The saturation field of the spin-2 Heisenberg J₁–J₂ chain with biquadratic and bicubic exchange

Each site n ∈ ℤ has a spin Sₙ of length 2 (ħ = 1), and

H = H₀ − h Sᶻ_total, with H₀ = Σₙ [−Sₙ·Sₙ₊₁ + 1.5 Sₙ·Sₙ₊₂ + 0.2 (Sₙ·Sₙ₊₁)² − 0.3 (Sₙ·Sₙ₊₂)² + 0.02 (Sₙ·Sₙ₊₁)³].

Bracket h_sat, the least h at which the polarized state is a ground state.

Bounds, and their ratios to the one-magnon threshold h₁, are rounded outwards (lower ones down, upper ones up). Those ratios and the excesses come from the printed numbers.

The polarized state has ⟨H₀⟩ = −4 + 1.5 × 4 + 0.2 × 16 − 0.3 × 16 + 0.02 × 64 = 1.68 per site. A magnon (one spin lowered by a step) of momentum k costs h + T(k), with T(k) = −1.68 + 0.48 cos k + 1.2 cos 2k.

With u = cos k, h + T = h + 2.4u² + 0.48u − 2.88. This is h at k = 0 and h − 0.96 at k = π. Over all k, the largest root in h occurs at cos k = −1/10. Below it a magnon lowers the energy, so h_sat ≥ h₁ = 2.904, where h + T = 2.4(u + 0.1)².

N magnons that change H₀ by E prove h_sat ≥ −E/N. A site named twice is lowered twice. On Bloch sums of the magnon pairs S₁S₁, S₁S₃, S₁S₅ and S₁S₇ with momentum π, H₀ changes by [[−10.56, 2.4√6, 0, 0], [2.4√6, −5.76, 1.2, 0], [0, 1.2, −3.36, 1.2], [0, 0, 1.2, −3.36]], with lowest level at most −14.5505, so h_sat ≥ 7.2752, above h₁. Each row below limits the span from the first magnon to the last, in sites, which cramps the larger N.

N | greatest span | states | momentum | mean span | h_sat ≥ | above h₁?
2 | 48 | 49 | π | 0.6 | 7.2752 | yes
3 | 24 | 325 | 0.52π | 1.7 | 7.8001 | yes
4 | 12 | 455 | 0 | 2.9 | 8.0114 | yes
5 | 8 | 494 | 0.49π | 4.9 | 7.8602 | yes
6 | 6 | 449 | π | 4.1 | 7.5796 | yes

The four magnons favour S₁S₁S₁S₁ (12%), S₁S₁S₃S₃ (12%) and S₁S₁S₁S₃ (12%), with the rest spread over other configurations. A matrix-product state of bond dimension 16 has ⟨H₀⟩ ≤ −7.94820 and ⟨Sᶻ⟩ ≥ 0.84429 per site, which gives h_sat ≥ (1.68 + 7.94820)/(2 − 0.84429) ≥ 8.3309.

From above, H is the sum of the translates of

K = −(1/2) (S₁·S₂ + S₂·S₃) + (3/2) S₁·S₃ + (1/10) [(S₁·S₂)² + (S₂·S₃)²] − (3/10) (S₁·S₃)² + (1/100) [(S₁·S₂)³ + (S₂·S₃)³] − h[(1/3) (Sᶻ₁ + Sᶻ₂ + Sᶻ₃)],

whose polarized state lies below all its states with 1, 2, 3 and 4 magnons beyond h ≈ 3.960, 12.537, 15.5553 and 14.524 respectively (no larger number needs more than the highest of these), so h_sat ≤ 15.556. Longer runs of sites, and added terms that cancel between translates, give these upper bounds:

cluster | equal shares | best terms added | excess over 8.3309 | time
S₁S₂S₃ | 15.556 | 10.095 | 21% | 0.2 s
S₁…S₄ | 10.157 | 10.015 | 20% | 1 s

So 8.3309 ≤ h_sat ≤ 10.015, which is 2.8 to 3.5 times h₁. The lower bound comes from the matrix-product state, and the upper from the row S₁…S₄, by separate certificates that are not printed.

With coupling g on (Sₙ·Sₙ₊₁)³, and 2, 3 and 4 magnons kept within spans of only 32, 16 and 10 sites, which can understate or hide their binding:

g | h₁ | reached at | from 2 to 4 magnons | best upper bound on S₁S₂S₃
0.01 | 841/375 ≈ 2.2427 | cos k = 1/30 | 7.3952 (N = 4) | 9.4956
0.03 | 1369/375 ≈ 3.6507 | cos k = −7/30 | 8.6309 (N = 4) | 10.7004
0.04 | 1681/375 ≈ 4.4827 | cos k = −11/30 | 9.2567 (N = 4) | 11.3120
0.06 | 2401/375 ≈ 6.4027 | cos k = −19/30 | 10.5269 (N = 4) | 12.5552
0.08 | 8.664 | cos k = −9/10 | 11.8323 (N = 4) | 13.8288